The π–π dispersion coefficient between 1,2-dichlorobenzene and 1,4-dihydropyrazine

1,2-Dichlorobenzene, C₆H₄Cl₂, has the SMILES Clc1ccccc1Cl, whose order numbers its heavy atoms. It is held planar, with these (y, z) in Å and their images under y → −y: Cl1 (−1.58, 2.59), C2 (−0.70, 1.12), C3 (−1.39, −0.09), C4 (−0.70, −1.30). Hydrogens lie on the outer bisectors, with C–H = 1.09 Å. It is described by 10 π electrons (64 more are frozen) in 8 orbitals: π₁² π₂² π₃² π₄² π₅² of Hartree–Fock (RHF) in cc-pVDZ, and the 3 virtual π combinations closest to the STO-3G space.

1,4-Dihydropyrazine, C₄H₆N₂, is the planar ring NH–CH–CH–NH–CH–CH, numbered 1 to 6 in that order. The ring atoms lie on a circle in the yz plane, with z pointing from its centre to N1 and numbers increasing from +z towards +y, and outside bonds are radial. Its bonds, and their symmetric copies, are N1–C2 = 1.41, C2–C3 = 1.35, N–H = 1.01 and C–H = 1.09 Å. It is described by 8 π electrons (36 more are frozen) in 6 orbitals: π₁² π₂² π₃² π₄² of Hartree–Fock (RHF) in cc-pVDZ, and the 2 virtual π combinations closest to the STO-3G space.

Each is in the lowest totally symmetric singlet state of its Coulomb Hamiltonian, whose rounded integrals define a finite-basis problem. Let s and ω be the squared transition dipoles along an axis i and the excitation energies of 1,2-dichlorobenzene, s′ and ω′ those of 1,4-dihydropyrazine along j, and X_ij = Σss′/(ω + ω′). Bound the dispersion energy −C₆/R⁶ in atomic units from moments of the two spectra. Bounds are rounded outwards. Widths are taken from the printed bounds; other table entries, intermediate steps and diagnostics use unrounded values.

As exceptions, the intervals for C₆, the geometric mean and Tang's rule come from other printed intervals. So does any percentage after “at least”, which is rounded down.

In each energy, 1/(ω + ω′) has derivatives of alternating sign. So Gauss's rule from k Lanczos steps (a₁ is the mean ω, b₁ its spread) bounds X from below, and Radau's, with one more line at the gap Δ, from above. The ground states and gaps come from untimed diagonalizations, and are then verified. Each row gives a spectrum's main excitation, its moments, and both rules as strengths at energies (π orbitals give no dipole along x):
spectrum | largest part | Δ | Σs | a₁ | b₁ | Radau, k = 1 | a₂ | Gauss, k = 2
1,2-dichlorobenzene, z | 47% π₄ → π₆ | 0.237 | 5.529 | 0.4191 | 0.0663 | 0.647 at 0.2370, 4.883 at 0.4432 | 0.9141 | 5.435 at 0.4104, 0.094 at 0.9229
1,2-dichlorobenzene, y | 49% π₅ → π₆ | 0.367 | 4.757 | 0.4296 | 0.0728 | 2.735 at 0.3670, 2.021 at 0.5142 | 0.8515 | 4.627 at 0.4174, 0.130 at 0.8637
1,4-dihydropyrazine, z | 56% π₄ → π₆ | 0.413 | 4.575 | 0.4724 | 0.0359 | 1.222 at 0.4130, 3.353 at 0.4941 | 0.6188 | 4.341 at 0.4641, 0.233 at 0.6271
1,4-dihydropyrazine, y | 92% π₂ → π₅ | 0.476 | 1.504 | 0.4811 | 0.0488 | 1.488 at 0.4760, 0.017 at 0.9439 | 1.293 | 1.499 at 0.4782, 0.005 at 1.2958

The gaps alone give X_zz ≤ 5.529×4.575/(0.237 + 0.413) ≈ 39.0, and the means give X_zz ≥ 5.529×4.575/(0.4191 + 0.4724) ≈ 28.3. The two-line Radau spectra give X_zz ≤ 0.647×1.222/0.6500 + 0.647×3.353/0.7311 + 4.883×1.222/0.8562 + 4.883×3.353/0.9373 ≈ 28.7, and the Gauss ones X_zz ≥ 5.435×4.341/0.8745 + 5.435×0.233/1.0375 + 0.094×4.341/1.3870 + 0.094×0.233/1.5500 ≈ 28.5. Averaged over orientations, C₆ = ⅔(X_zz + X_zy + X_yz + X_yy).
k | Lanczos ms | X_zz | X_zy | X_yz | X_yy | C₆ | width/middle
1 | 0.7 | [28.37, 28.62] | [9.237, 9.318] | [24.12, 24.33] | [7.856, 7.921] | [46.38, 46.80] | 0.90%
2 | 1 | [28.5140, 28.5220] | [9.2847, 9.2874] | [24.2669, 24.2748] | [7.9025, 7.9052] | [46.645, 46.660] | 0.032%
3 | 2 | [28.5186, 28.5192] | [9.28620, 9.28637] | [24.2725, 24.2732] | [7.90438, 7.90458] | [46.6544, 46.6556] | 0.0026%

From k = 2, taking only 1,2-dichlorobenzene to k = 3 closes 66% of the unrounded width, and taking only 1,4-dihydropyrazine there closes 27%.

At a fixed orientation, the pair of axes along the separation (listed first) counts four times and each transverse pair once. For example:
axes of 1,2-dichlorobenzene | parallel axes of 1,4-dihydropyrazine | C₆ | k = 3
x, y, z | x, y, z | X_yy + X_zz | [36.4229, 36.4238]
x, y, z | x, z, y | X_yz + X_zy | [33.5587, 33.5596]
x, y, z | z, x, y | X_zy | [9.28620, 9.28637]
x, y, z | y, x, z | X_zz | [28.5186, 28.5192]
z, x, y | x, y, z | X_yz | [24.2725, 24.2732]
z, x, y | x, z, y | X_yy | [7.90438, 7.90458]
z, x, y | z, x, y | X_yy + 4X_zz | [121.978, 121.982]

With up to 14 steps, the like pairs' coefficients are C in [83.949, 83.950] (1,2-dichlorobenzene) and C′ in [26.026, 26.027] (1,4-dihydropyrazine). Their geometric mean, [46.742, 46.744], is an upper bound by Cauchy–Schwarz, and is at least 0.18% too high. With the mean polarizabilities α in [16.406, 16.407] and α′ in [8.5815, 8.5816], Tang's rule 2CC′/(Cα′/α + C′α/α′) gives [46.651, 46.653], at least 0.0030% too low.